Sharing out the kinetic energy in Be₂H₄¹¹⁺ as a piece of the simple cubic lattice

Nuclei 1–6, of charges 4, 1, 1, 1, 1, 4, are fixed at (0,0,0), (0,0,1), (0,1,1), (1,0,1), (1,1,1) and (1,1,2), in units of 0.5. An electron in ℝ³, at distances r₁, …, r₆ from them, has H = −½Δ − 4/r₁ − 1/r₂ − 1/r₃ − 1/r₄ − 1/r₅ − 4/r₆ in atomic units. How well do fragments of fewer than 6 nuclei bound its ground energy E from below?

Bounds are rounded outwards (lower ones down, upper ones up). Gaps, and the percentages of them closed, come from the printed bounds.

The point group C₂h makes the sites within {1,6}, {2,5} and {3,4} equivalent. The distances are
site | to 1 | to 2 | to 3 | to 4 | to 5 | to 6
1 | 0 | 0.5 | 0.707 | 0.707 | 0.866 | 1.22
2 | 0.5 | 0 | 0.5 | 0.5 | 0.707 | 0.866
3 | 0.707 | 0.5 | 0 | 0.707 | 0.5 | 0.707

If H is an average of Hamiltonians with charges on fewer sites, E is at least the average of their ground energies, since H's ground state is a trial state for each of these fragments. If each fragment's weight is shared among its images under C₂h, it's enough to match the total charges 8 on {1,6}, 2 on {2,5} and 2 on {3,4}. Single atoms do best with charge 12 each and the weights 2/3, 1/6 and 1/6, which gives E ≥ −72. For more sites, a search with linear programs picks weights, and charges in steps of 0.5. Beyond pairs it skips some sets of sites, favouring the most spread out. Pairs are certified in spheroidal coordinates, larger fragments by Birman–Schwinger.

With nearest-neighbour pairs:
−½Δ − 10/r₁ − 2/r₂ (sites 0.5 apart) ≥ −54.02, weight 4/5
−½Δ − 2/r₂ − 10/r₃ (sites 0.5 apart) ≥ −54.02, weight 1/5
The charges add up: (4/5)(10) = 8 on {1,6}; (4/5)(2) + (1/5)(2) = 2 on {2,5}; (1/5)(10) = 2 on {3,4}. So E ≥ −(4/5)(54.02) − (1/5)(54.02) ≥ −54.02.

With all pairs:
−½Δ − 6/r₁ − 6/r₆ (sites 1.22 apart) ≥ −23.06, weight 2/3
−½Δ − 6/r₂ − 6/r₅ (sites 0.707 apart) ≥ −27.93, weight 1/6
−½Δ − 6/r₃ − 6/r₄ (sites 0.707 apart) ≥ −27.93, weight 1/6
The charges add up: (2/3)(12) = 8 on {1,6}; (1/6)(12) = 2 on {2,5}; (1/6)(12) = 2 on {3,4}. So E ≥ −(2/3)(23.06) − (1/6)(27.93) − (1/6)(27.93) ≥ −24.69.

With triples:
−½Δ − 3.5/r₁ − 3.5/r₂ − 4.5/r₅ (sites 0.5, 0.866, 0.707 apart) ≥ −21.31, weight 4/29
−½Δ − 3.5/r₁ − 3/r₂ − 4.5/r₆ (sites 0.5, 1.22, 0.866 apart) ≥ −17.69, weight 7/29
−½Δ − 4/r₁ − 3.5/r₂ − 5/r₆ ≥ −21.27, weight 10/203
−½Δ − 4.5/r₁ − 3.5/r₃ − 4.5/r₆ (sites 0.707, 1.22, 0.707 apart) ≥ −20.61, weight 4/7
The charges add up: (4/29)(3.5) + (7/29)(8) + (10/203)(9) + (4/7)(9) = 8 on {1,6}; (4/29)(8) + (7/29)(3) + (10/203)(3.5) = 2 on {2,5}; (4/7)(3.5) = 2 on {3,4}. So E ≥ −(4/29)(21.31) − (7/29)(17.69) − (10/203)(21.27) − (4/7)(20.61) ≥ −20.04.

With quadruples:
−½Δ − 4/r₁ − 2/r₂ − 2/r₅ − 4/r₆ (sites 0.5, 0.866, 1.22, 0.707, 0.866, 0.5 apart) ≥ −19.07, weight 1/2
−½Δ − 4/r₁ − 2/r₃ − 2/r₄ − 4/r₆ (sites 0.707, 0.707, 1.22, 0.707, 0.707, 0.707 apart) ≥ −18.55, weight 1/2
The charges add up: (1/2)(8) + (1/2)(8) = 8 on {1,6}; (1/2)(4) = 2 on {2,5}; (1/2)(4) = 2 on {3,4}. So E ≥ −(1/2)(19.07) − (1/2)(18.55) ≥ −18.81.

All 6 nuclei together, with 12 Sturmian shells each, give −18.697 ≤ E ≤ −18.616 in 1.3 s. Gaps are measured from −18.616.
fragments | site sets tried | lower | gap/(−E) | previous gap closed | added time
atoms | 3 | −72 | 287% | – | –
nearest-neighbour pairs | 2 | −54.02 | 190% | 34% | 0.4 s
all pairs | 7 | −24.69 | 33% | 83% | 0.2 s
triples | 7 | −20.04 | 7.6% | 77% | 16 s
quadruples | 7 | −18.81 | 1.0% | 86% | 18 s
About 10% of the last gap is slack in the fragments' own floors, judging by uncertified energies.

By weight, the chosen pairs are 1.05 apart, against 0.680 over all 15 pairs. Searching again without one pair and its equivalents takes −24.69 to −37.18 for {1,6}, −25.50 for {3,4} and −24.76 for {2,5}. The pair bound lets each fragment choose its own state, with these uncertified moments:
state | ⟨−½Δ⟩ | ⟨1/r⟩ at 1,6 | ⟨1/r⟩ at 2,5 | ⟨1/r⟩ at 3,4
{1,6}, charges 6, 6 | 17.3 | 3.36 | – | –
{2,5}, charges 6, 6 | 15.7 | – | 3.64 | –
{3,4}, charges 6, 6 | 15.7 | – | – | 3.64
all 6 | 6.5 | 2.19 | 1.97 | 1.84
On average they pay 16.8 of kinetic energy for 41.5 of attraction, where the real state pays 6.5 for 25.1.